Zero-point energy of ²⁸Si¹²¹Sb from local energies

The ²Π state of ²⁸Si¹²¹Sb, not rotating and with electron spin ignored, is modelled in cm⁻¹ on the whole line by

H = −1.454 d²/dx² + V, V = 27980y² + 1200y³ + 600y⁴, y = 1 − e⁻ˣ < 1.

Here x = 1.4(r − 2.411) for a bond length r in Å, and the reduced mass 22.72 u gives the kinetic coefficient K = 1.454. V was fitted to CCSD(T)/def2-TZVPP energies from 2.17 to 2.72 Å (rms error 3 cm⁻¹ about its unrounded minimum) and made to keep a single well outside that range; the rounded numbers define H.

Enclose the lowest eigenvalue E₀, and test the spectroscopic formulas for ²⁸Si¹²¹Sb against it. All claims are about this model, not about experiment.

Bounds, including any figure marked "at least", are rounded outwards (lower ones down, upper ones up). Slacks and percentages come from the printed numbers.

Expanding, V = 27980(x² − 0.9571x³ + 0.5404x⁴ + …). Perturbation theory then gives levels Y₀₀ + ωₑ(v + ½) − ωₑxₑ(v + ½)², with ωₑ = 2√(1.454·27980) = 403.4001487, ωₑxₑ = 1.3187072 and Dunham's constant Y₀₀ = 0.0033124.

A Morse curve D(y − η)² has levels (2v + 1)√(KD)(1 − η) − K(v + ½)². With D = 27388.5 and η = −0.00016, V minus that curve is about −0.0007011 − 8.764y + 591.5y² + 1200y³ + 600y⁴, which is at least −0.033 (lowest at y = 0.007). So

E₀ ≥ √(1.454·27388.5)·1.00016 − 1.454/4 − 0.033 ≥ 199.19.

For A = d/dx + W(y), H = K A†A + U with U = V − KW² + K(1 − y)dW/dy, so E₀ ≥ min U. A linear W repeats the Morse comparison. A term wy² in W would cancel the 1200y³ at w ≈ 2.97, and keeps U bounded below for |w| < √(600/1.454) = 20.3. Take

W = −0.47856 + 138.72y + 2.974y²,
U ≈ 201.3659 − 0.000456y − 4.178y² + 0.2951y³ + 587.1y⁴.

U has minima 201.3584 at y = −0.060 and 201.3585 at y = 0.059, so E₀ ≥ 201.358. That removes 99% of the Morse bound's slack. It is still 0.016 under the best upper bound below, 201.3736664. In an uncertified grid solution the discarded K⟨A†A⟩ accounts for under 10⁻⁵ cm⁻¹, and the rest is the mean of U above the bound.

From above, take φ = exp(−138.23x − 138.7e⁻ˣ). Integrating by parts, 277.4⟨yⁿ⁺¹⟩ = (0.94 − n)⟨yⁿ⟩ + n⟨yⁿ⁻¹⟩, so ⟨y⟩ = 0.003389, ⟨y²⟩ = 0.00360416973, ⟨y³⟩ = 1.0659×10⁻⁵ and ⟨y⁴⟩ = 3.8899×10⁻⁵. The kinetic energy is 1.454·138.23/2, and

E₀ ≤ ⟨H⟩ ≈ 100.493210 + 100.844669 + 0.012791 + 0.023339, at most 201.37401.

The local energy Hφ/φ ≈ 201.349 − 12.1y + 8.399y² + 1200y³ + 600y⁴ has variance σ² = 0.39844. Also V ≥ 27400(y + 0.0004)² − 1, which puts E₁ above 594.7. Temple's inequality, E₀ ≥ ⟨H⟩ − σ²/(E₁ − ⟨H⟩), then lowers ⟨H⟩ by 0.39844/(594.7 − 201.37401) ≈ 0.001013, to E₀ ≥ 201.37299.

Now multiply φ by a polynomial F(y). Any positive ψ gives Barta's bound E₀ ≥ min Hψ/ψ, which is the factorization with W = −ψ′/ψ; a linear program chooses F for it. Temple's bound uses the F of lowest energy (Ritz's). Each slack is the distance below 201.3736664, relative to the anharmonic shift |E₀ − ωₑ/2| = 0.326.

degree ≤ | Barta | slack | Temple | slack | Ritz (upper) | time
0 | −774.24 | 299000% | 201.37299 | 0.21% | 201.37401 | 300 ms
2 | 199.59 | 547% | 201.37298 | 0.21% | 201.37401 | 400 ms
4 | 201.326 | 15% | 201.3736659 | 0.00015% | 201.3736665 | 400 ms
6 | 201.3721 | 0.48% | 201.3736663 | 3.1×10⁻⁵% | 201.3736664 | 600 ms
8 | 201.373650 | 0.0050% | 201.3736663 | 3.1×10⁻⁵% | 201.3736664 | 2.4 s

Barta's certificate for degree ≤ 6 is F = 1 + 0.00864y − 0.00787y² − 0.9944y³ − 1.127y⁴ − 0.75y⁵ + 1.88y⁶. Its local energy dips to 201.37221 at y = −0.118, 201.37219 at y = −0.010 and 201.37219 at y = 0.093, while φ has an rms width of 0.060 in y. Sturm's theorem shows that neither F nor (H − 201.3721)(Fφ)/φ has a root with y ≤ 1.

Barta's bound passes Temple's for φ alone at degree 8. For ²⁸Si¹²¹Sb the best enclosure is 201.3736663 ≤ E₀ ≤ 201.3736664 cm⁻¹. Hence ωₑ/2 = 201.700 is too high by at least 0.32, ωₑ/2 − ωₑxₑ/4 = 201.37040 is too low by at least 0.0032 and ωₑ/2 − ωₑxₑ/4 + Y₀₀ = 201.3737100 is too high by at least 4.3×10⁻⁵.

Gaps and ratios use the printed bounds unless stated. Intermediate decimals and uncertified values are each rounded from full precision. The final lower bound is the table's at degree 6, and the worked certificates are lower rungs.